Magnetization steps of spins 1 on a polyhedron of 11 triangles, 3 quadrilaterals and 3 pentagons

All 15 sites have spin s = 1. H = Σ J Sᵢ·Sⱼ over 30 bonds:
J = 1 on the path 1–2–…–15, 1–6, 1–9, 2–4, 3–8, 5–7, 6–9, 6–13, 7–9, 7–12, 10–12, 10–13, 10–15, 11–14, 11–15, 12–14, 13–15
Bound the lowest energy E(S) of each total spin. With M the total Sᶻ, which M are provably the ground state's in H − hM?

Bounds on E(S) are rounded outwards (lower ones down, upper ones up), and the largest ε is rounded up. Gaps, steps and percentages come from the printed numbers.

The polarized state has E(15) = 30×1 = 30. A magnon Σ uᵢS⁻ᵢ lowers this by ε if εuᵢ = Σⱼ J sⱼ(uᵢ − uⱼ). Here Σⱼ J sⱼ is 3 on {1…5,8}, 5 on {6,7,9,10,12,13} and 4 on {11,14,15}, which leads to ε(ε⁴ − 12ε³ + 46ε² − 60ε + 20)(ε⁵ − 24ε⁴ + 223ε³ − 999ε² + 2144ε − 1743)² = 0. The largest ε is just under 7.3413 (2-fold). With each spin split into 2s spins 1/2, magnons are bosons whose hard cores and SᶻSᶻ repulsion (J > 0) only raise the energy, so E(15 − k) ≥ 30 − 7.3413k, and ε is the saturation field.

For S = 12, split H − 6.95M into solvable pieces, whose minima add up to a lower bound. S(A) sums the spins on the sites A, and a ⊗ b → c gives the sizes of two spins and of their sum. M′ is a piece's own M:
  S₁·S₂ − 2M′ is least at 1 ⊗ 1 → 1: −1 − 2×1 = −3; likewise S₃·S₈ and S₄·S₅
  S₆·S₁₃ − 1.95M′ is least at 1 ⊗ 1 → 1: −1 − 1.95×1 = −2.95; likewise S₇·S₁₂ and S₉·S₁₀
  0.7 S₆·S(1,5) − 2.1M′ is least at 1 ⊗ 2 → 2: 0.7×(−1) − 2.1×2 = −4.9; likewise S₇·S(5,8) and S₉·S(1,8)
  0.15 S(1,6,9)² − 0.75M′ is least at spin 2: 0.15×6 − 0.75×2 = −0.6; likewise S(5,6,7)² and S(7,8,9)²
  0.5 S(2,3,4)² − 4.95M′ is least at spin 3: 0.5×12 − 4.95×3 = −8.85
  0.35 S(6,7,9)² − 1.4M′ is least at spin 1: 0.35×2 − 1.4×1 = −0.7
  0.5 S(10,11,15)² − 3M′ is least at spin 2: 0.5×6 − 3×2 = −3; likewise S(11,12,14)² and S(13,14,15)²
  0.5 S(10,12,13)² − 2M′ is least at spin 1: 0.5×2 − 2×1 = −1
Bonds in several pieces get their full J: 0.7 + 0.3 = 1 on 1–6, 6–7 (and bonds equivalent by symmetry). The pieces' fields total 2×2.1 + 2 + 0.75 = 6.95 on 1, 5, 8; 4.95 + 2 = 6.95 on 2, 3, 4; 2.1 + 1.95 + 1.4 + 2×0.75 = 6.95 on 6, 7, 9; 3 + 2 + 1.95 = 6.95 on 10, 12, 13; 2×3 = 6 on 11, 14, 15. The field missing on single spins costs at most 3×0.95×1 = 2.85. Subtract the squares' s(s+1) terms, 19.8. The sum is −3×3 − 3×2.95 − 3×4.9 − 3×0.6 − 8.85 − 0.7 − 3×3 − 1 − 2.85 − 19.8 = −76.55, so at M = S, E(S) ≥ −76.55 + 6.95S.

A moment bound minimizes ⟨H⟩ requiring only ⟨O†O⟩ ≥ 0 for spin polynomials O of a given degree, and that S² acts as S(S+1) in the moments used. From degree 2 it also uses two facts about a sector's lowest state: ⟨[H, Sᵢ·Sⱼ×Sₖ]⟩ = 0, and ⟨[O, [H, O]]⟩ ≥ 0 for O = Σ c Sᵢ·Sⱼ. At S = 12 the sizes are 25 (<0.1 s) and 1035 (2 s) moments. Certified bounds on E(S), with the pieces retuned for each S:
S | multiplets | magnons ≥ | pieces ≥ | degree 1 ≥ | degree 2 ≥ | trial ≤
14 | 14 | 22.658 | 22.000 | 6.227 | 22.372 | 22.659
13 | 105 | 15.317 | 14.000 | 0.436 | 15.540 | 16.005
12 | 545 | 7.976 | 6.857 | −4.901 | 9.444 | 9.966
11 | 2170 | 0.634 | 1.000 | −9.796 | 4.000 | 4.748
10 | 6993 | −6.707 | −4.000 | −14.258 | −0.897 | 0.004
9 | 18,837 | −14.048 | −9.000 | −18.291 | −5.308 | −4.353
8 | 43,290 | −21.390 | −14.000 | −21.900 | −9.260 | −8.263
7 | 85,995 | −28.731 | −18.000 | −25.088 | −12.765 | −11.738
6 | 148,785 | −36.072 | −22.000 | −27.859 | −15.830 | −14.797
5 | 224,796 | −43.413 | −25.000 | −30.217 | −18.456 | −17.413
4 | 295,659 | −50.755 | −28.000 | −32.167 | −20.639 | −19.604
3 | 334,425 | −58.096 | −30.000 | −33.713 | −22.372 | −21.378
2 | 315,420 | −65.437 | −32.000 | −34.862 | −23.650 | −22.699
1 | 227,475 | −72.779 | −34.000 | −35.623 | −24.472 | −23.598
0 | 83,097 | −80.120 | −36.000 | −36.001 | −24.856 | −24.076

Relative to the spectrum's width, about 30 + 24.076 = 54.076, the worst gaps to the trial energies are 104% for magnons (at S = 0), 22% for pieces (at S = 0), 30% for degree 1 (at S = 14) and 1.9% for degree 2 (at S = 5).

M = S is lowest wherever its trial energy − hS is below the lower bound − hS′ of every other spin S′. That proves these steps below saturation:
  M = 13 between h = 16.005 − 9.444 = 6.561 and 22.658 − 16.005 = 6.653
  M = 14 between h = 22.659 − 15.54 = 7.119 and 30 − 22.659 = 7.341
The widest of these, at 14/15 of the full M, spans 3.0% of the saturation field. The table leaves M = 0, 1, 2, 3, 4, 5, 6, 7, 8, 9, 10, 11 and 12 undecided.